Temple's bound with a proved gap for a 15-site piece of the square lattice in the Hubbard model

The sites, with one orbital each, lie on a square grid:

 1   2   3
 4   5   6   7   8   9  10
    11  12  13      14  15

The 19 nearest-neighbour bonds are 1–2–3, 4–5–…–10, 11–12–13, 14–15, 1–4, 2–5, 3–6, 5–11, 6–12, 7–13, 9–14 and 10–15. The Hamiltonian is H = −t Σ hᵢⱼ + Σ εᵢnᵢ + U Σ nᵢ↑nᵢ↓, where hᵢⱼ = Σσ (c†ᵢσ cⱼσ + h.c.) hops along a bond. Here t = 1 and U = 2, so energies are in units of t. The site energy εᵢ is −3 on site 6, and 0 elsewhere.

With four electrons and total spin 0, this finite lattice model has 4,200 multiplets, with energies E₀ ≤ E₁ ≤ …. We bound E₀ from both sides, using only products of the Hamiltonian with vectors.

Bounds are rounded outwards: lower ones (including Temple's ρ) down, and upper ones (the mean energies) up. Differences and percentages come from the printed numbers.

Temple's inequality says that a state with mean energy m and variance σ² gives E₀ ≥ m − σ²/(ρ − m), provided that m < ρ ≤ E₁. It follows from ⟨(H − E₀)(H − ρ)⟩ ≥ 0. A Ritz value for E₁ is an upper bound, so it can't serve as ρ. But the repulsion is positive, so no level Eⱼ falls as U grows, and at U = 0 all are known. The one-electron levels are −4.2064, −2.1945, −2.0188, −1.3692, −1.1541, −0.6063, −0.4638, 0, 0.0523, 0.5298, 0.7555, 1.1574, 1.7952, 2.1937 and 2.5291. Listing their occupations from the lowest up, the free singlets begin:

level | occupations | energy
E₀ | 22 | −12.8018
E₁ | 211 | −12.6261
E₂ | 202 | −12.4504
E₃ | 2101 | −11.9765
E₄ | 2011 | −11.8008
E₅ | 21001 | −11.7614
E₆ | 20101 | −11.5857

The free E₁ gives ρ = −12.627, but at U = 2 the best trial state has m = −11.847289, which is above it. So start from E₆ ≥ −11.586 and raise U in steps, with the start and the steps planned from the numerical low spectrum up to the final U. Eⱼ ≥ x means that at most j levels lie below x, so finding i of them in a window under x leaves at most j − i below the window, there and at all larger U. Residuals verify each value to 10⁻⁴ (0.09 s in all, without the planning).

U | known | eigenvalues found below that | conclusion
0.25 | E₆ ≥ −11.586 | −11.6066, −11.6264 | E₄ ≥ −11.627
0.55 | E₄ ≥ −11.627 | −11.6490 | E₃ ≥ −11.650
1.25 | E₃ ≥ −11.650 | −11.6573 | E₂ ≥ −11.658
1.85 | E₂ ≥ −11.658 | −11.6675 | E₁ ≥ −11.668

So ρ = −11.668 is valid at U = 2, whereas such a chain from E₄ or E₅ is estimated to end near −11.86 or −11.84. The trial states are Lanczos vectors grown from the free ground singlet, which has Σ⟨nᵢ↑nᵢ↓⟩ = 2×0.0006 + 0.0024 + 0.0033 + 0.0007 + 0.0111 + 0.4741 + 0.0099 + 0.0125 + 0.0717 + 2×0.0264 + 0.0004 + 0.0043 + 0.0182 = 0.6626, and so m ≈ −12.8018 + 2×0.6626. The tridiagonal matrix begins with −11.48, −5.71, −3.85, −1.18, 0.58 on its diagonal and 1.23, 3.01, 4.10, 5.64 beside it. Lehmann's bound is Temple's for the vector of the same Krylov space that makes it highest. Widths are shares of the 0.371 that m gains in all.

Lanczos steps | m ≥ E₀ | σ² | ρ − m | Temple | width | Lehmann | width
0 | −11.476 | 1.52 | −0.192 | no bound | – | no bound | –
1 | −11.729 | 0.3645 | 0.061 | −17.8 | 1636% | −17.1 | 1448%
2 | −11.784 | 0.141 | 0.116 | −13.00 | 328% | −12.65 | 233%
3 | −11.8019 | 0.0679 | 0.1339 | −12.31 | 137% | −12.11 | 83%
4 | −11.809 | 0.0362 | 0.141 | −12.07 | 70% | −11.95 | 38%
6 | −11.820 | 0.0349 | 0.152 | −12.05 | 62% | −11.874 | 15%
8 | −11.833 | 0.0337 | 0.165 | −12.04 | 56% | −11.861 | 7.5%
10 | −11.842 | 0.0141 | 0.174 | −11.924 | 22% | −11.856 | 3.8%
12 | −11.8455 | 0.00392 | 0.1775 | −11.868 | 6.1% | −11.8513 | 1.6%
15 | −11.8467 | 0.00131 | 0.1787 | −11.8541 | 2.0% | −11.8485 | 0.49%
20 | −11.847273 | 0.0000535 | 0.179273 | −11.84758 | 0.083% | −11.84741 | 0.037%
25 | −11.847289 | 0.0000014 | 0.179289 | −11.847297 | 0.0022% | −11.847294 | 0.0013%

Taking E₀ ≈ −11.847289, after eight steps the upper bound is off by 0.014 and Temple's by 0.19. The inequality allows the admixed states to sit at ρ, 0.179 above E₀, while their typical excitation energy σ²/(m − E₀) is 0.0337/0.014 ≈ 2.4. The numerical E₁ ≈ −11.610 in place of ρ would narrow Temple's last bracket by a factor of 1.32. Temple's last bound is −11.847297, and Lehmann's best gives −11.847294 ≤ E₀ ≤ −11.847289. This singlet is nondegenerate, with the next at least 0.179289 higher.